The order of the low levels of LiH₆⁷⁺ (centred octahedron, R = 1.5 bohr)

Two electrons move in the continuum around fixed nuclei: Li and H(2) are the poles of a regular octahedron and H(3), H(4), H(5) and H(6) go round its equator, all at a distance R from H(1) at its centre, where R = 1.5. In atomic units Ĥ = h₁ + h₂ + 1/r₁₂, with h = −∇²/2 − 1/r_H(1) − 3/r_Li − 1/r_H(2) − 1/r_H(3) − 1/r_H(4) − 1/r_H(5) − 1/r_H(6). Energies omit the nuclear repulsion, 5·1/1.5 + 3/1.5 + 8·1/2.1213 + 4·3/2.1213 + 2·1/3 + 3/3 ≈ 16.428. The point group is C4v, with H(1) at (0, 0, −0.33), Li at (0, 0, 1.17), H(2) at (0, 0, −1.83) and H(3) at (1.50, 0, −0.33) and the others placed by symmetry. Levels are numbered 1¹A₁, 2¹A₁, … in each sector. How much of their order can be proved?

Bounds are rounded outwards (lower ones down, upper ones up). Gaps come from the printed numbers.

The states of h below −2.09 are counted by the eigenvalues above 1 of its Birman–Schwinger kernel. Expanding that in 1995 Sturmians, with a bound on the rest, shows that eigenvalue number 23 is at most 0.976, so there are only 22: 8×a₁ + 5×e + 2×b₁ + 2×b₂. Gaussian orbitals |i⟩ approximate those, and b₁ + e + 4×a₁ more allow for correlation. Bounds on their residuals prove h ≥ Σ eᵢ|i⟩⟨i| − 2.09(1 − P), where P projects on all 29. These are the main ones used below, with their radius about the centre of charge, their mean inverse distance from each kind of centre (which shows where they sit) and their e:

orbital | √⟨r²⟩ | ⟨1/r_H(1)⟩ | ⟨1/r_Li⟩ | ⟨1/r_H(2)⟩ | ⟨1/r_H(3)⟩ | e
1a₁ | 1.24 | 0.71 | 2.92 | 0.34 | 0.49 | −7.437
2a₁ | 1.12 | 1.42 | 0.80 | 0.63 | 0.66 | −5.382
1e | 1.52 | 0.77 | 0.65 | 0.46 | 0.66 | −4.347
3a₁ | 1.71 | 0.79 | 0.63 | 1.08 | 0.53 | −3.867
4a₁ | 1.9 | 0.82 | 0.62 | 0.41 | 0.57 | −3.578
1b₁ | 1.8 | 0.62 | 0.49 | 0.44 | 0.73 | −3.476
2e | 1.8 | 0.60 | 0.76 | 0.44 | 0.52 | −3.363
5a₁ | 2.3 | 0.59 | 0.79 | 0.35 | 0.43 | −3.016
1b₂ | 2.0 | 0.57 | 0.49 | 0.41 | 0.53 | −3.008

Without repulsion a configuration has its bare energy, the sum of its e. A state with an electron outside P is only known to lie above −7.437 − 2.09 = −9.527, a ceiling on every bound from these orbitals. Bazley's projection restores part of the repulsion: by Cauchy–Schwarz, 1/r₁₂ is at least the operator that is (Q r₁₂ Q)⁻¹ on a set Q of configurations and 0 elsewhere, so that replacement lowers every level. Here Q holds all 841 products, and the true Ĥ in the same space gives upper bounds (65 s). Each gap is relative to the level's distance below the one-electron ion at −7.434.

level | leading configuration (uncertified) | its bare energy | lower | upper | gap
1¹A₁ | (1a₁)² 92% | −7.437 − 7.437 = −14.874 | −13.380 | −13.228 | 2.6%
1³A₁ | 1a₁ 2a₁ 98% | −7.437 − 5.382 = −12.819 | −12.207 | −12.195 | 0.25%
2¹A₁ | 1a₁ 2a₁ 90% | −7.437 − 5.382 = −12.819 | −12.076 | −12.015 | 1.3%
1³E | 1a₁ 1e 97% | −7.437 − 4.347 = −11.784 | −11.209 | −11.192 | 0.45%
1¹E | 1a₁ 1e 95% | −7.437 − 4.347 = −11.784 | −11.184 | −11.159 | 0.67%
2³A₁ | 1a₁ 3a₁ 96% | −7.437 − 3.867 = −11.304 | −10.810 | −10.797 | 0.39%
3¹A₁ | 1a₁ 3a₁ 89% | −7.437 − 3.867 = −11.304 | −10.752 | −10.714 | 1.2%
3³A₁ | 1a₁ 4a₁ 96% | −7.437 − 3.578 = −11.015 | −10.478 | −10.461 | 0.56%
4¹A₁ | 1a₁ 4a₁ 91% | −7.437 − 3.578 = −11.015 | −10.455 | −10.431 | 0.80%
1³B₁ | 1a₁ 1b₁ over 99% | −7.437 − 3.476 = −10.913 | −10.442 | −10.423 | 0.64%
1¹B₁ | 1a₁ 1b₁ 99% | −7.437 − 3.476 = −10.913 | −10.440 | −10.420 | 0.67%
2³E | 1a₁ 2e 94% | −7.437 − 3.363 = −10.800 | −10.182 | −10.150 | 1.2%
2¹E | 1a₁ 2e 88% | −7.437 − 3.363 = −10.800 | −10.128 | −10.069 | 2.2%
1³B₂ | 1a₁ 1b₂ 98% | −7.437 − 3.008 = −10.445 | −9.990 | −9.952 | 1.5%
1¹B₂ | 1a₁ 1b₂ 98% | −7.437 − 3.008 = −10.445 | −9.988 | −9.949 | 1.6%
5¹A₁ | (2a₁)² 94% | −5.382 − 5.382 = −10.764 | −9.956 | −9.903 | 2.1%
4³A₁ | 1a₁ 5a₁ 90% | −7.437 − 3.016 = −10.453 | −9.869 | −9.841 | 1.2%

The same calculation puts every other level at −9.802 or above, so exactly 7·1 + 2·2 + 6·3 + 2·6 = 41 states lie lower, counting each level's spin and spatial degeneracy. The proved order is 1¹A₁ < 1³A₁ < 2¹A₁ < 1³E < 1¹E < 2³A₁ < 3¹A₁ < 3³A₁ < {4¹A₁, 1³B₁, 1¹B₁} < 2³E < 2¹E < {1³B₂, 1¹B₂, 5¹A₁} < 4³A₁, with overlapping enclosures in braces.

Separate Temple–Lehmann bounds with correlated Gaussians narrow 1¹A₁ to [−13.241372, −13.241013], 1³A₁ to [−12.196643, −12.196068], 2¹A₁ to [−12.0250, −12.0219] and 1³E to [−11.19526, −11.19408].

Where one configuration makes up at least half of both a triplet and a singlet of the same symmetry, the best of these enclosures test Hund's rule. The means are those of the pure configuration in each spin:

configuration | levels | ⟨r₁₂⟩ | ⟨1/r₁₂⟩ | singlet − triplet | lower level
1a₁ 2a₁ | 1³A₁, 2¹A₁ | 1.76, 1.65 | 0.643, 0.816 | [0.171068, 0.174743] | triplet
1a₁ 1e | 1³E, 1¹E | 1.86, 1.79 | 0.620, 0.684 | [0.01008, 0.03626] | triplet
1a₁ 3a₁ | 2³A₁, 3¹A₁ | 2.36, 2.31 | 0.531, 0.633 | [0.045, 0.096] | triplet
1a₁ 4a₁ | 3³A₁, 4¹A₁ | 2.02, 1.99 | 0.579, 0.641 | [0.006, 0.047] | triplet
1a₁ 1b₁ | 1³B₁, 1¹B₁ | 2.22, 2.21 | 0.495, 0.500 | [−0.017, 0.022] | undecided
1a₁ 2e | 2³E, 2¹E | 1.89, 1.81 | 0.671, 0.787 | [0.022, 0.113] | triplet
1a₁ 1b₂ | 1³B₂, 1¹B₂ | 2.25, 2.25 | 0.499, 0.506 | [−0.036, 0.041] | undecided